Rydberg blockade on a 34-site patch of the kagome lattice, at detuning Δ = 4

34 atoms sit on a triangular grid of spacing 1 (dots are empty):
   .   .   1   .   2   .   .
 .   .   .   3   4   .   .   .
   .   5   .   6   .   7   .
 8   9  10  11  12  13  14  15
  16   .  17   .  18   .  19
 .   .  20  21  22  23   .   .
   .  24   .  25   .  26   .
 .  27  28  29  30  31  32   .
   .   .  33   .  34   .   .
A radius of 2.3 blockades 155 pairs. No such pair may be doubly excited. In units of half the Rabi frequency, H = −Σ σˣᵢ − Δk on the allowed configurations, where k counts excited atoms and Δ = 4. Bound the lowest energy E₀.

Bounds, including those on Hψ/ψ, ⟨k⟩ and the cliques' levels, are rounded outwards (lower ones down, upper ones up). Widths come from the printed bounds.

Keeping the blockade only inside the cliques {1,2,3,4,6}, {5,8,9,10,16}, {7,13,14,15,19}, {11,12,17,18,21,22}, {20,24,27,28,29}, {23,26,30,31,32}, {25,33,34} enlarges the space, which can only lower the energy. Each clique is then a superatom whose drive grows as √size, with lowest level −(4 + √(16 + 4×6))/2 > −5.163, −(4 + √(16 + 4×5))/2 = −5 and −(4 + √(16 + 4×3))/2 > −4.646, so E₀ ≥ −5.163 − 5×5 − 4.646 = −34.809.

Off-diagonal elements are ≤ 0, so E₀ ≥ min Hψ/ψ for any ψ > 0 (Barta). The N(k) configurations with k excitations leave at most F(k) atoms free to be excited. Take ψ = 1.02ᵏ. Then Hψ/ψ (last column) is lowest for an excited set that leaves the most free:
k | N | such a set | its free atoms | F | −k/1.02 − 4k − 1.02F ≥
0 | 1 | {} | {1…34} | 34 | −34.68
1 | 34 | {8} | {1,2,3,4,6,7,11…15,17…34} | 29 | −34.57
2 | 406 | {1,8} | {7,11…15,17…34} | 24 | −34.45
3 | 2165 | {1,8,15} | {11,12,17,18,20…34} | 19 | −34.33
4 | 5396 | {1,8,15,27} | {11,12,17,18,21,22,23,25,26,30,31,32,34} | 13 | −33.19
5 | 5942 | {1,7,8,11,27} | {23,25,26,30,31,32,34} | 7 | −32.05
6 | 2311 | {1,8,11,25,27,32} | {7,14,15,19} | 4 | −33.97
7 | 82 | {1,7,8,11,23,24,34} | {} | 0 | −34.87
So this ψ gives E₀ ≥ −34.87. From above, ψ = 13ᵏ weights the rows by N×169ᵏ, mostly k = 6 (14.3%) and k = 7 (85.5%). The unrounded weights give ⟨k⟩ ≥ 6.853, so E₀ ≤ −(4 + 2/13)⟨k⟩ ≤ −28.46.

Now let ψ be any function of k. Barta gives E₀ ≥ −33.67 if every ratio r(k) = ψ(k+1)/ψ(k) has F(k)r(k) ≤ 33.67 − 4k − k/r(k−1). Rounding each down:
  r(0) = 33.67/34 → 0.99
  r(1) = (33.67 − 4 − 1/0.99)/29 → 0.988
  r(2) = (33.67 − 8 − 2/0.988)/24 → 0.985
  r(3) = (33.67 − 12 − 3/0.985)/19 → 0.98
  r(4) = (33.67 − 16 − 4/0.98)/13 → 1.045
  r(5) = (33.67 − 20 − 5/1.045)/7 → 1.269
  r(6) = (33.67 − 24 − 6/1.269)/4 → 1.235
and finally 33.67 − 28 − 7/1.235 ≈ 0.0020 ≥ 0. This is a tridiagonal eigenproblem with squared off-diagonals (k+1)F(k) = 34, 58, 72, 76, 65, 42, 28. Rayleigh's upper bound replaces F(k) by its mean (k+1)N(k+1)/N(k), giving 34, 2²×406/34 ≈ 47.8, 3²×2165/406 ≈ 48.0, 4²×5396/2165 ≈ 39.9, 5²×5942/5396 ≈ 27.5, 6²×2311/5942 ≈ 14.0, 7²×82/2311 ≈ 1.74.

Barta's and Rayleigh's bounds, each optimized separately, with parameters counted after symmetry and widths relative to the 2.7545 that driving provably gains below −28:
  ψ(k), from the two tridiagonal eigenvalues (7 parameters): [−33.6679, −28.7307], 179%
  a factor per excited atom (18 parameters, 0.2 s): [−33.8596, −30.6872], 115%
  × a function of k (24 parameters, 0.4 s): [−32.9493, −30.6885], 82%
  × a factor per free atom (41 parameters, 2 s): [−31.1990, −30.7466], 16%
  eigenvector (all 16,337 configurations): [−30.7546, −30.7545]

Eigenvectors also give E₀ ≥ −29.1601 at Δ = 3.75 and −32.3648 at 4.25. By concavity in Δ, the ground state's ⟨k⟩ lies between 4(30.7545 − 29.1601) = 6.3776 and 4(32.3648 − 30.7545) = 6.4412. So a measurement finds one of the 82 maximum independent sets with probability ≥ ⟨k⟩ − 6 ≥ 0.3776 (numerically 0.54).